An infinite buckled honeycomb sheet of BeSe, with a cell of 6.7 bohr and model ions

The sheet has two axes of 6.7 bohr at 120°, and each cell holds Be at (1/3, 2/3, 0.6) and Se at (2/3, 1/3, −0.6), given as two fractions of those axes and a height z in bohr. The atoms are clamped model ions, with Z = 2, r_c = 1 for Be, and Z = 6, r_c = 0.85 for Se. They repel as point charges, and attract an electron by −Z[erf(2r/r_c + 2) + erf(2r/r_c − 2)]/2r. Electrons, N = 8 per cell, move in all of three-dimensional space with kinetic energy p²/2 and repulsion 1/r (atomic units). Bound the ground-state energy per cell, e, in the limit of large periodic supercells. Then do the same for a second geometry (checkerboard sheet), with N = 8. That sheet has two perpendicular axes of 5.9 bohr, and each cell holds Be at (0, 0, 0) and Se at (1/2, 1/2, 0), given as two fractions of those axes and a height z in bohr.

Bounds are rounded outwards (lower ones down, upper ones up). Gaps, percentages and bounds on energy differences come from the printed numbers.

From below. Replace the repulsion by erf(r/s)/r with s = 1.5, which is smaller and has a positive Fourier transform. Its energy then lies above its tangent at any reference charge (Onsager). Neutralize each ion by Gaussian clouds ∝ exp(−r²/w²), with the charges Be 2 (w = 2.3); Se 6 (w = 1.7). The electrons become independent, and a cloud of charge q adds q erf(r/√(w² + s²))/r to its ion's potential, which makes it short-ranged:

r | 0.4 | 0.9 | 2 | 3 | 4
Be | 0.59 | −0.070 | −0.30 | −0.082 | −0.020
Se | 1.9 | −0.94 | −0.64 | −0.12 | −0.019

The constants per cell are −N/(s√π) = −3.009 for the electrons' self-energy, −7.798 for the clouds', and 0.708 from the leftover repulsions Σqq′ erfc(d/√(w² + w′² + s²))/d between sites at distance d. They come from these pairs, at unrounded d:

pair | d | number per cell | energy
Be–Se | 4.050 | 3 | 0.677
Be–Be | 6.700 | 3 | 0.015
Se–Se | 6.700 | 3 | 0.013
Be–Se | 7.829 | 3 | 0.003
others | – | – | 5×10⁻⁵

Neumann walls can only lower the levels, so cut space at a centred slab of thickness 13. Outside it the potential exceeds −0.00084, so nothing there lies below the Fermi level, −0.116. Each screened ion's potential is negative from the walls on, so adding its mirror images lowers the potential inside and makes it periodic. Those bands are certified with 1506 cosine and plane waves, where a Schur complement for the others costs 0.0037, and on 100 k-points, where concavity in k costs 0.016. With both allowances they sum to at least −2.339, and the occupied ones, with all but the farthest waves' part of that complement, are:

band | near k = 0 | sampled range | electrons | energy
1 | −0.623 | −0.623 to −0.581 | 2 | −1.191
2 | −0.191 | −0.293 to −0.188 | 2 | −0.504
3 | −0.116 | −0.226 to −0.116 | 2 | −0.350
4 | −0.116 | −0.150 to −0.116 | 2 | −0.277
The energies total −2.322. Concavity, the farthest waves and rounding take off another 0.017.

From above. Take Bloch orbitals that vanish on the walls (1415 waves, periodic parts frozen around each of 25 k-points). Confining the electric field to the slab can only raise its energy (Thomson), which bounds the electrostatics by an Ewald sum over mirror images, whose cores only repel. The freezing damps exchange at separation r by no more than a factor 1 − (r/15)², and what lies beyond is negative and dropped.

trial state | kinetic | ions and Hartree ≤ | exchange ≤ | e ≤ | time
unpolarized | 3.709 | −11.543 | −2.310 | −10.14 | 9 s

The lower bound depends on the clouds as follows, each with its own s. The sums list the three constants in the order above, and gaps are relative to the trial state's exchange energy.

clouds | s | constants + bands | e ≥ | gap to −10.14, over 2.310 | time
points (w = 0) | 2.3 | −1.962 − 9.812 + 0.114 − 2.091 | −13.76 | 157% | 12 s
Be 2 (w = 2.3); Se 6 (w = 1.7) | 1.5 | −3.009 − 7.798 + 0.708 − 2.339 | −12.44 | 100% | 10 s

At fixed clouds, s trades two losses, measured here in the best trial state: the dropped repulsion erfc(r/s)/r, mirror images included, and the energy of the density's fluctuations about its mean.

s | dropped repulsion | fluctuations | constants + bands | e ≥
0.68 | 0.189 | 4.49 | −6.638 − 8.808 + 0.468 − 0.529 | −15.51
1 | 0.412 | 2.52 | −4.514 − 8.464 + 0.537 − 0.896 | −13.34
1.5 | 0.927 | 1.26 | −3.009 − 7.798 + 0.708 − 2.339 | −12.44
1.9 | 1.47 | 0.815 | −2.376 − 7.227 + 0.906 − 3.951 | −12.65
2.2 | 1.93 | 0.613 | −2.052 − 6.807 + 1.097 − 5.270 | −13.04

The walls can also be moved in. The spreads are the electrons' uncertified rms z.

slab | potential outside ≥ | e ≥ (Neumann) | spread | e ≤ (Dirichlet) | spread
8 | −0.069 | −12.51 | 1.45 | −10.04 | 1.34
11 | −0.0051 | −12.45 | 1.43 | −10.13 | 1.44
13 | −0.00084 | −12.44 | 1.42 | −10.14 | 1.46

So −12.44 ≤ e ≤ −10.14, a gap of 0.288 per electron. Per cell it is 100% of the trial exchange energy and 23% of the upper bound's size. Narrowing the slab to 8 costs 0.07 below and 0.10 above. At s = 1.5 the two losses make up 40.3% and 54.8% of the gap, and the band sum's allowances 0.9%, which leaves 4.0% for the rest.

The second sheet. With s = 1.5 and the clouds Be 2 (w = 2.4); Se 6 (w = 1.7), the pair terms include 0.851 from 4 Be–Se at 4.172, 0.033 from 2 Be–Be at 5.900, 0.039 from 2 Se–Se at 5.900 and 0.001 from 2 Be–Be at 8.344. In a slab of 12, the floor outside is −0.0012 and the bands fill to −0.108:

band | parity | near k = 0 | sampled range | electrons | energy
1 | even in z | −0.673 | −0.673 to −0.580 | 2 | −1.257
2 | even in z | −0.154 | −0.368 to −0.154 | 2 | −0.602
3 | even in z | −0.150 | −0.306 to −0.108 | 2 | −0.378
4 | odd in z | −0.213 | −0.213 to −0.109 | 2 | −0.324
The energies total −2.561. Concavity, the farthest waves and rounding take off another 0.024.

trial state | kinetic | ions and Hartree ≤ | exchange ≤ | e ≤ | time
unpolarized | 3.832 | −11.585 | −2.332 | −10.08 | 4 s

clouds | s | constants + bands | e ≥ | gap to −10.08, over 2.332 | time
points (w = 0) | 2.2 | −2.052 − 10.258 + 0.086 − 1.600 | −13.83 | 161% | 0.9 s
Be 2 (w = 2.4); Se 6 (w = 1.7) | 1.5 | −3.009 − 7.776 + 0.925 − 2.585 | −12.45 | 102% | 0.9 s

s | dropped repulsion | fluctuations | constants + bands | e ≥
0.68 | 0.197 | 4.48 | −6.638 − 8.781 + 0.615 − 0.626 | −15.43
1 | 0.434 | 2.51 | −4.514 − 8.438 + 0.704 − 1.053 | −13.31
1.5 | 0.993 | 1.26 | −3.009 − 7.776 + 0.925 − 2.585 | −12.45
1.9 | 1.59 | 0.815 | −2.376 − 7.208 + 1.186 − 4.309 | −12.71
2.2 | 2.11 | 0.615 | −2.052 − 6.790 + 1.435 − 5.734 | −13.15

slab | potential outside ≥ | e ≥ (Neumann) | spread | e ≤ (Dirichlet) | spread
7 | −0.099 | −12.56 | 1.33 | −9.92 | 1.19
10 | −0.0075 | −12.46 | 1.32 | −10.07 | 1.33
12 | −0.0012 | −12.45 | 1.30 | −10.08 | 1.36

So −12.45 ≤ e ≤ −10.08, a gap of 0.296 per electron. Per formula unit, the second energy minus the first lies between −2.31 and 2.36, though the upper bounds alone differ by 0.06.